Relaxation of a shock in a biased exclusion process with up to 2 particles a site

A particle hops from a site with a to a neighbour with b at rate u(a)v(b) times 25/26 to the right and 1/26 to the left, where u(1…2) = 2, 3 and v(0…1) = 4, 3. Detailed balance makes minus the generator similar to a symmetric H = Σhᵢ on the infinite chain. Bound Δ, the infimum of its positive spectrum over finite changes to the empty chain, the full chain and the kink that is empty on the left and full on the right.

All bounds are rounded outwards (lower ones down, upper ones up). The percentage width comes from the printed bounds, as does the percentage after “at least”, which is rounded down.

By occupations, minus the generator has these nonzero blocks on one bond:
01 10: [[4,−4], [−100,100]]/13, eigenvalues 0, 8
02 11 20: [[6,−6,0], [−75,78,−3], [0,−150,150]]/13, eigenvalues 0, 6, 12
12 21: [[9,−9], [−225,225]]/26, eigenvalues 0, 9
The largest eigenvalue of any block is at most 12. The slowest blocks on two bonds are
001 010 100: [[4,−4,0], [−100,104,−4], [0,−100,100]]/13, eigenvalues 0, 84/13, 124/13
002 011 020 101 110 200: [[6,−6,0,0,0,0], [−75,82,−3,−4,0,0], [0,−150,156,0,−6,0], [0,−100,0,104,−4,0], [0,0,−75,−100,178,−3], [0,0,0,0,−150,150]]/13, eigenvalues 0, 5.32, 8.55, 10.5, 12.1, …
012 021 102 111 120 201 210: [[17,−9,−8,0,0,0,0], [−225,237,0,−12,0,0,0], [−200,0,212,−12,0,0,0], [0,−150,−150,312,−6,−6,0], [0,0,0,−300,309,0,−9], [0,0,0,−300,0,308,−8], [0,0,0,0,−225,−200,425]]/26, eigenvalues 0, 7.47, 8.70, 10.3, 11.9, …
022 112 121 202 211 220: [[12,−12,0,0,0,0], [−150,165,−9,−6,0,0], [0,−225,234,0,−9,0], [0,−300,0,312,−12,0], [0,0,−225,−150,381,−6], [0,0,0,0,−300,300]]/26, eigenvalues 0, 5.43, 9.34, 10.8, 12.1, …
122 212 221: [[9,−9,0], [−225,234,−9], [0,−225,225]]/26, eigenvalues 0, 189/26, 279/26

Upper bounds. A lone particle or hole has the band w(1 − (5/13)cos k), with w = 8 or 9, so Δ ≤ 64/13. A kink's sector has exactly one zero mode, so by min–max the second level of any truncation is at least Δ. The configurations …0022…, …001122…, …0010122…, …002022…, …0012122… give [[12,−12,0,0,0], [−150,173,−8,−6,−9], [0,−200,225,0,0], [0,−300,0,324,0], [0,−225,0,0,251]]/26, whose lowest level is about 0.00634 and whose second is at most 5.39. A droplet, a few particles in the empty chain or holes in the full one, has no zero mode, so its first level counts. It is taken up to translation, at k = 0. Keeping more and more configurations:
sector of | configurations kept | Δ ≤ | seconds, including any abandoned larger truncations
…0022… | 5, 19, 147 | 5.39, 4.741, 4.6713 | 0.7
…00122… | 6, 22, 164 | 6.89, 5.62, 5.14 | 0.6
…00200… | 3, 5, 9, 15, 31 | 9.05, 8.88, 8.86, 8.86, 8.86 | 0.03
…002100… | 8, 19, 53, 134, 526 | 10.6, 10.6, 10.6, 10.6, 10.6 | 1
…22022… | 3, 5, 9, 15, 31 | 9.44, 9.33, 9.32, 9.32, 9.32 | 0.05
…220122… | 8, 19, 53, 134, 526 | 10.8, 10.8, 10.8, 10.8, 10.8 | 1

Lower bounds. Let εₘ be the least nonzero level of m consecutive terms with open ends. Terms more than 1 apart commute, so their products are ≥ 0, and ‖h‖ ≤ 12. Squaring the block and adding its translates, as Knabe did, then gives Δ ≥ (mεₘ − 12)/(m − 1). Gosset and Mozgunov's weights j(m + 1 − j) on the terms give (28/27)(ε₆ − 9/7) at m = 6. More flexibly, a semidefinite program makes Σᵢⱼhᵢhⱼ/(m − |i − j|) − γΣhᵢ/m + Y⊗1 − 1⊗Y ≥ 0 on the block, where Y acts on the excited states of m − 1 terms, within each class of strings that they connect. Over all translates Y cancels and only distant products are missing, so H² ≥ γH and Δ ≥ γ.
m | largest matrix | εₘ ≥ | particles in it | Knabe | Gosset–Mozgunov | unknowns in Y | γ | seconds
2 | 7 | 5.324 | 2 | none | none | 5 | 4.636 | 0.04
3 | 19 | 4.943 | 4 | 1.4145 | 1.86 | 57 | 4.659 | 0.07
4 | 51 | 4.812 | 4 | 2.416 | 2.87 | 513 | 4.6688 | 0.2
5 | 141 | 4.749 | 6 | 2.93 | 3.31 | 4355 | 4.6693 | 17
6 | 393 | 4.710 | 6 | 3.252 | 3.55 | – | not run | 0.4

What mattered at m = 4. Each version of that inequality is limited by a worst block state (uncertified), whose products at distance 0, 1, … add up to about the best γ, in units of its energy. With Y = 0 it has 7, 25, 59, 9% of its energy on successive terms, whereas Y forces equal shares.
version | % of its energy in the leading parts of h, by particles n on the bond | products by distance | γ
Y = 0 | n = 2: 60, n = 1: 31, n = 3: 9 | 6.890, −2.743, 0.005, 0.0001 | 4.15
no products beyond distance 1 | n = 2: 56, n = 1: 32, n = 3: 12 | 7.014, −2.362 | 4.652
full | n = 2: 55, n = 1: 33, n = 3: 12 | 7.021, −2.356, 0.004, 0.0001 | 4.6688

So 4.6693 ≤ Δ ≤ 4.6713, a width of 0.043% of the upper bound. The sector of …0022… therefore has a level at least 5.1% below the lone particle's and hole's bands.